A local average in the Blume–Capel model on the ruby lattice

The infinite ruby lattice has sites A to F in each cell (x,y). The bonds are A–B, A–C, A–D(−1,0), A–E(0,−1), B–C, B–D, B–F(0,−1), C–E, C–F(−1,0), D–E, D–F, E–F and their translates, where a bare letter means cell 0. Each site has a spin σ = +1, 0 or −1. The Boltzmann weight has a factor (2/3)^(σᵢσⱼ) for each bond and (2/3)^(σᵢ²) for each site. Bound ⟨σᵢ²⟩ on site C, averaged over the lattice's symmetries, in any periodic Gibbs state.

Bounds are rounded outwards (lower ones down, upper ones up), and the gaps between them come from the printed numbers.

Averaging over lattice symmetries and reversing all spins keeps a state Gibbs. In a Gibbs state any finite set of free sites has Boltzmann probabilities given its boundary (the Dobrushin–Lanford–Ruelle equations), but the boundary's distribution is unknown. So any quantity's average lies between its least and greatest conditional mean, and terms that average to zero by symmetry may be added to it first. The tables give these conditional means, with one boundary state for each distinct row of means, and in each ⟨X⟩ is the wanted average.

Let site 0 = A be free, with the boundary 1 = B, 2 = C, 3 = D(−1,0), 4 = E(0,−1). Take X = σ₀², Y = (σ₀σ₁ + σ₀σ₂)/2, V = σ₁σ₂ and W = (σ₃² + σ₄²)/2. By symmetry ⟨Y⟩ = ⟨V⟩ and ⟨X⟩ = ⟨W⟩.
boundary | odds +:0:− | X | Y | V | W | X + (3/58)(Y − V) + (6/73)(X − W)
++++ | 256:1944:6561 | 0.77811 | −0.71967 | 1 | 1 | 0.67092
+++0 | 64:324:729 | 0.710 | −0.595 | 1 | 1/2 | 0.645
+++− | 16:54:81 | 97/151 | −65/151 | 1 | 1 | 0.539
++00 | 16:54:81 | 97/151 | −65/151 | 1 | 0 | 0.621
++0− | 4:9:9 | 13/22 | −5/22 | 1 | 1/2 | 0.535
++−− | 2:3:2 | 4/7 | 0 | 1 | 1 | 0.484
+0++ | 64:324:729 | 0.7099 | −0.2977 | 0 | 1 | 0.6707
+0+0 | 16:54:81 | 97/151 | −65/302 | 0 | 1/2 | 0.643
+0+− | 4:9:9 | 13/22 | −5/44 | 0 | 1 | 0.551
+000 | 4:9:9 | 13/22 | −5/44 | 0 | 0 | 0.634
+00− | 2:3:2 | 4/7 | 0 | 0 | 1/2 | 0.577
+0−− | 9:9:4 | 13/22 | 5/44 | 0 | 1 | 0.563
+−++ | 16:54:81 | 97/151 | 0 | −1 | 1 | 0.665
+−+0 | 4:9:9 | 13/22 | 0 | −1 | 1/2 | 0.650
+−+− | 2:3:2 | 4/7 | 0 | −1 | 1 | 0.588
+−00 | 2:3:2 | 4/7 | 0 | −1 | 0 | 0.670
00++ | 16:54:81 | 97/151 | 0 | 0 | 1 | 0.613
00+0 | 4:9:9 | 13/22 | 0 | 0 | 1/2 | 0.598
00+− | 2:3:2 | 4/7 | 0 | 0 | 1 | 0.536
0000 | 2:3:2 | 4/7 | 0 | 0 | 0 | 0.618
X is least at ++−−, +00− and four other rows, so ⟨X⟩ ≥ 4/7. X + (3/58)(Y − V) + (6/73)(X − W) is greatest at ++++, so ⟨X⟩ ≤ 0.6710.

Let sites 0 = A and 1 = B be free, with the boundary 2 = C, 3 = D(−1,0), 4 = E(0,−1), 5 = D, 6 = F(0,−1). Take X = (σ₀² + σ₁²)/2 and Y = (σ₃² + σ₅²)/2. By symmetry ⟨X⟩ = ⟨Y⟩.
boundary | X | Y | X + (1/18)(X − Y)
+++++ | 0.676 | 1 | 0.658
++++0 | 0.652 | 1 | 0.633
++++− | 0.643 | 1 | 0.623
+++0+ | 0.6522 | 1/2 | 0.661
+++00 | 0.643 | 1/2 | 0.651
+++0− | 0.6524 | 1/2 | 0.661
+++−0 | 0.652 | 1 | 0.633
+++−− | 12152/17879 | 1 | 3737/5646
++0+0 | 0.6264 | 1 | 0.606
++0+− | 0.613 | 1 | 0.592
++00+ | 0.626 | 1/2 | 0.633
++000 | 0.613 | 1/2 | 0.619
++00− | 0.6186 | 1/2 | 0.625
++0−0 | 0.6186 | 1 | 0.597
++0−− | 0.643 | 1 | 0.623
++−+− | 79/133 | 1 | 0.571
++−00 | 79/133 | 1/2 | 0.599
++−0− | 563/950 | 1/2 | 0.598
++−−0 | 563/950 | 1 | 0.570
++−−− | 69/113 | 1 | 0.589
+0+0+ | 0.626 | 0 | 0.661
+0+00 | 0.613 | 0 | 0.647
+0+0− | 0.619 | 0 | 0.653
+0+−− | 0.6425 | 1/2 | 0.650
+0000 | 79/133 | 0 | 0.627
+000− | 563/950 | 0 | 0.626
+00−− | 69/113 | 1/2 | 0.617
+0−0− | 88/151 | 0 | 0.615
+0−−0 | 88/151 | 1/2 | 0.587
+−0−0 | 88/151 | 1 | 0.560
0++−− | 0.678 | 1 | 0.660
00+0− | 69/113 | 0 | 0.645
X is least at +0−0−, +0−−0 and +−0−0, so ⟨X⟩ ≥ 88/151. X + (1/18)(X − Y) is greatest at +++−−, so ⟨X⟩ ≤ 3737/5646.

Let sites 0 = A, 1 = B and 2 = C be free, with the boundary 3 = D(−1,0), 4 = E(0,−1), 5 = D, 6 = F(0,−1), 7 = E, 8 = F(−1,0). Take X = (σ₀² + σ₁² + σ₂²)/3 and Y = (σ₃² + σ₄² + σ₅² + σ₆² + σ₇² + σ₈²)/6. By symmetry ⟨X⟩ = ⟨Y⟩.
boundary | X | Y | X + (2/21)(X − Y)
++++++ | 0.619 | 1 | 0.583
+++++0 | 0.6154 | 5/6 | 0.595
+++++− | 0.625 | 1 | 0.589
++++00 | 0.625 | 2/3 | 0.621
++++0− | 0.645 | 5/6 | 0.627
++++−− | 0.671 | 1 | 0.640
+++0+0 | 0.608 | 2/3 | 0.602
+++0+− | 0.613 | 5/6 | 0.592
+++000 | 0.613 | 1/2 | 0.624
+++00− | 0.6299 | 2/3 | 0.626
+++0−− | 0.654 | 5/6 | 0.637
+++−+− | 0.613 | 1 | 0.576
+++−00 | 0.613 | 2/3 | 0.608
+++−0− | 0.626 | 5/6 | 0.606
+++−−− | 0.648 | 1 | 0.614
++0000 | 0.613 | 1/3 | 0.640
++000− | 0.626 | 1/2 | 0.638
++00−− | 0.647802 | 2/3 | 0.64601
++0−0− | 0.635 | 2/3 | 0.632
+0+0+0 | 0.597 | 1/2 | 0.606
+0+0+− | 0.5986 | 2/3 | 0.592
+0+000 | 0.599 | 1/3 | 0.624
+0+00− | 0.613 | 1/2 | 0.624
+0+−+− | 0.596 | 5/6 | 0.573
+0+−00 | 0.596 | 1/2 | 0.605
+0+−0− | 0.6063 | 2/3 | 0.601
+00000 | 0.596 | 1/6 | 0.637
+0000− | 0.606 | 1/3 | 0.632
+−+−+− | 5852/9929 | 1 | 0.550
+−+−00 | 5852/9929 | 2/3 | 0.582
+−0000 | 5852/9929 | 1/3 | 0.614
000000 | 5852/9929 | 0 | 0.646
X is least at +−+−+−, +−+−00 and two other rows, so ⟨X⟩ ≥ 5852/9929. X + (2/21)(X − Y) is greatest at ++00−−, so ⟨X⟩ ≤ 0.6461.

Using every such identity gives a linear program for the boundary states' probabilities. Each row below adds one set of free sites, which replaces any that it contains. Gaps are relative to |⟨σᵢ²⟩ − 2/3|, the distance from random states, which is 0.0517 at the last row's midpoint.
region added | unknowns | ⟨σᵢ²⟩ ≥ | ⟨σᵢ²⟩ ≤ | gap | time
each single site | 25 | 0.571 | 0.657 | 166% | 0.01 s
A, B | 70 | 0.589 | 0.642 | 103% | 0.02 s
D(−1,0), A | 266 | 0.597 | 0.630 | 64% | 0.1 s
A, B, C | 272 | 0.597 | 0.628 | 60% | 0.1 s
E(0,−1), A, B | 441 | 0.604 | 0.627 | 44% | 0.5 s
E(0,−1), F(0,−1), A, B | 192 | 0.604 | 0.627 | 44% | 0.1 s
D(−1,0), F(−1,0), A, B, C | 574 | 0.608 | 0.622 | 27% | 3 s

In row 5, the range is [0.586, 0.713] from one region and its own symmetries alone, [0.593, 0.643] with identities between single sites and [0.604, 0.628] with those between pairs. The largest shifts, in total variation, that each neighbour alone can cause in a site's distribution sum to as much as 4×265/1057 ≈ 1.00, so Dobrushin's criterion does not apply. With the weight (2/3)^(σᵢσⱼ) changed to w^(σᵢσⱼ), row 5 gives [0.730, 0.860] at w = 1/3, [0.654, 0.728] at w = 1/2, [0.582, 0.588] at w = 4/5 and [0.575, 0.577] at w = 7/8.